Ground-state bootstrap of a soft mode with two components

On the whole of ℝ², with ħ = 1, H = ½(p_x² + p_y²) + V and
  V = −0.5(x² + y²) − (x² + y²)² + 0.5(x² + y²)³ − 0.5xy.
Bound the ground energy E₀ on both sides.

Bounds, including derived ones, are rounded outwards (lower ones down, upper ones up). Widths, growth factors and percentages come from the printed numbers, and keep two significant digits.

Expanded, V = 0.5x⁶ + 1.5x⁴y² + 1.5x²y⁴ + 0.5y⁶ − x⁴ − 2x²y² − y⁴ − 0.5x² − 0.5xy − 0.5y². The ground state is invariant under (x, y) → (−x, −y) and (x, y) → (y, x). The partial derivatives of V are
  V_x = 3x⁵ + 6x³y² + 3xy⁴ − 4x³ − 4xy² − x − 0.5y
  V_y = 3x⁴y + 6x²y³ + 3y⁵ − 4x²y − 4y³ − 0.5x − y
Stationarity, ⟨[H, O]⟩ = 0, gives
  O = xp_x: ⟨p_x²⟩ = 3⟨x⁶⟩ + 6⟨x⁴y²⟩ + 3⟨x²y⁴⟩ − 4⟨x⁴⟩ − 4⟨x²y²⟩ − ⟨x²⟩ − 0.5⟨xy⟩
So E₀ = ⟨ε⟩, with ε = 2x⁶ + 6x⁴y² + 6x²y⁴ + 2y⁶ − 3x⁴ − 6x²y² − 3y⁴ − x² − xy − y².

Every state has ⟨O†O⟩ ≥ 0, and the ground state also has ⟨O†[H, O]⟩ ≥ 0, as O cannot lower its energy. For O = ∂_x + W, with a polynomial W, these are ⟨P⟩ ≥ 0 and ⟨N⟩ ≥ 0, where
  P = xV_x + W² − W_x, N = ½V_xx − 2WV_x + 0.5|∇W|², and likewise in the other variables.

From below:
  O = ∂_x − 0.1x − 0.4y + 0.7x³ + 0.1x²y + 0.7xy² + 0.2y³: P₁ = 3.49x⁶ + 0.14x⁵y + 6.99x⁴y² + 0.42x³y³ + 3.53x²y⁴ + 0.28xy⁵ + 0.04y⁶ − 4.14x⁴ − 0.58x³y − 4.22x²y² − 0.6xy³ − 0.16y⁴ − 3.09x² − 0.62xy − 0.54y² + 0.1
  O = ∂_y − 0.4x − 0.1y + 0.2x³ + 0.7x²y + 0.1xy² + 0.7y³: P₂ = 0.04x⁶ + 0.28x⁵y + 3.53x⁴y² + 0.42x³y³ + 6.99x²y⁴ + 0.14xy⁵ + 3.49y⁶ − 0.16x⁴ − 0.6x³y − 4.22x²y² − 0.58xy³ − 4.14y⁴ − 0.54x² − 0.62xy − 3.09y² + 0.1
  ε − 0.5P₁ − 0.5P₂ = 0.235x⁶ − 0.21x⁵y + 0.74x⁴y² − 0.42x³y³ + 0.74x²y⁴ − 0.21xy⁵ + 0.235y⁶ − 0.85x⁴ + 0.59x³y − 1.78x²y² + 0.59xy³ − 0.85y⁴ + 0.815x² − 0.38xy + 0.815y² − 0.1
This equals −0.1 + vᵀGv, where the positive pivots of G's Gaussian elimination show that it is a sum of squares:
  v = (y³, xy², x²y, x³, y, x), G = [0.235, −0.105, 0.22, −0.05, −0.425, 0.1; −0.105, 0.3, −0.16, 0.22, 0.195, −0.44; 0.22, −0.16, 0.3, −0.105, −0.45, 0.2; −0.05, 0.22, −0.105, 0.235, 0.095, −0.425; −0.425, 0.195, −0.45, 0.095, 0.815, −0.19; 0.1, −0.44, 0.2, −0.425, −0.19, 0.815], pivots ≈ 0.24, 0.25, 0.079, 0.069, 0.013, 0.025
Hence E₀ ≥ −0.1.

From above:
  O = ∂_x + 3x + 0.1x²y − 0.1y³: N₃ = −0.6x⁷y − 0.6x⁵y³ + 0.6x³y⁵ + 0.6xy⁷ − 18x⁶ + 0.8x⁵y − 36x⁴y² − 18x²y⁴ − 0.8xy⁵ + 31.505x⁴ + 0.2x³y + 33.09x²y² − 0.2xy³ + 1.445y⁴ + 3.6xy − 2y² + 4
  O = ∂_y + 3y − 0.1x³ + 0.1xy²: N₄ = 0.6x⁷y + 0.6x⁵y³ − 0.6x³y⁵ − 0.6xy⁷ − 0.8x⁵y − 18x⁴y² − 36x²y⁴ + 0.8xy⁵ − 18y⁶ + 1.445x⁴ − 0.2x³y + 33.09x²y² + 0.2xy³ + 31.505y⁴ − 2x² + 3.6xy + 4
  −ε − 0.13N₃ − 0.13N₄ = 0.34x⁶ + 1.02x⁴y² + 1.02x²y⁴ + 0.34y⁶ − 1.2835x⁴ − 2.6034x²y² − 1.2835y⁴ + 1.26x² + 0.064xy + 1.26y² − 1.04
This equals −1.08 + Σ vᵀGv:
  v = (xy, 1), G = [0.0166, 0.011; 0.011, 0.04], pivots ≈ 0.017, 0.033
  v = (y³, xy², x²y, x³, y, x), G = [0.34, 0, 0.322, 0.004, −0.64175, −0.012; 0, 0.376, −0.004, 0.322, 0.012, −0.655; 0.322, −0.004, 0.376, 0, −0.655, 0.012; 0.004, 0.322, 0, 0.34, −0.012, −0.64175; −0.64175, 0.012, −0.655, −0.012, 1.26, 0.021; −0.012, −0.655, 0.012, −0.64175, 0.021, 1.26], pivots ≈ 0.34, 0.38, 0.071, 0.064, 0.014, 0.0041
Hence E₀ ≤ 1.08.

Give weight 1 to x and y and weight 3 to each momentum. Both conditions, for all O up to a total weight, and stationarity, for products of two such O, form a semidefinite program in the moments. Its least and greatest ⟨H⟩ bound E₀, and its duals are checked exactly. The width between the bounds is relative to the zero-point energy, E₀ − min V ≈ 1.82.

constraints | free moments | lower | upper | width | seconds
⟨V⟩ with position moments only | 9 | −1.7142 | none | — | 0.02
weight 3, without ⟨O†[H, O]⟩ ≥ 0 | 9 | −0.07 | none | — | 0.02
weight 3 (12 operators) | 12 | −0.07 | 1.00 | 0.59 | 0.05
weight 4 (21 operators) | 21 | 0.019 | 0.31 | 0.16 | 0.08
weight 5 (33 operators) | 31 | 0.0971 | 0.169 | 0.040 | 0.1
weight 6 (51 operators) | 42 | 0.10216 | 0.1050 | 0.0016 | 0.3
weight 7 (75 operators) | 57 | 0.10272935 | 0.1027323 | 1.6×10⁻⁶ | 0.8
weight 8 (105 operators) | 75 | 0.10273026 | 0.10273028 | 1.1×10⁻⁸ | 2

Trial states give E₀ ≤ 0.201 (Hartree product) and E₀ ≤ 0.10273040 (44 oscillator states a variable). The bootstrap's upper bound passes the first at weight 5.

With constraints left out at weight 6, each bound's distance from the opposite end of the best interval, [0.10273026, 0.10273028], grows by the factor in brackets:

restriction | lower | upper
momenta appear in no product | 0.072 (×54) | 0.99 (×390)
no O above weight 3 mixes variables | 0.061 (×73) | 0.50 (×180)
⟨O†O⟩ only without momenta | −0.42 (×920) | 0.33 (×100)
⟨O†[H, O]⟩ ≥ 0 only to weight 5, stationarity kept | 0.0999 (×5.0) | 0.1079 (×2.3)
⟨O†O⟩ only to weight 5 | 0.10186 (×1.5) | 0.137 (×15)

The same constraints bound other means. The further columns are uncertified.

mean of | certified at weight 6 | a loose optimum at weight 3, without ⟨O†[H, O]⟩ ≥ 0 | Hartree product state
x² | [0.4875, 0.4898] | 0.44 | 0.44
xy | [0.0717, 0.0734] | 0.027 | 0 within 10⁻⁴
x⁴ | [0.5482, 0.5514] | 0.58 | 0.45
p_x² | [0.7061, 0.7112] | 0.57 | 0.69

O = x + y − 0.11x³ − 0.14x²y − 0.14xy² − 0.11y³ has zero mean, ⟨O[H, O]⟩ ≤ 0.6206 and ⟨O²⟩ ≥ 0.7561, so E₁ − E₀ ≤ 0.821 (diagonalization gives 0.812). A Gaussian with variances 0.35 and 0.35 gives E₀ ≤ 0.414, above the best upper bound by 17% of the zero-point energy. The harmonic approximation min V + ½Σω, with min V ≈ −1.714 and ω ≈ 1, 4.37, gives 0.971, which is provably too high.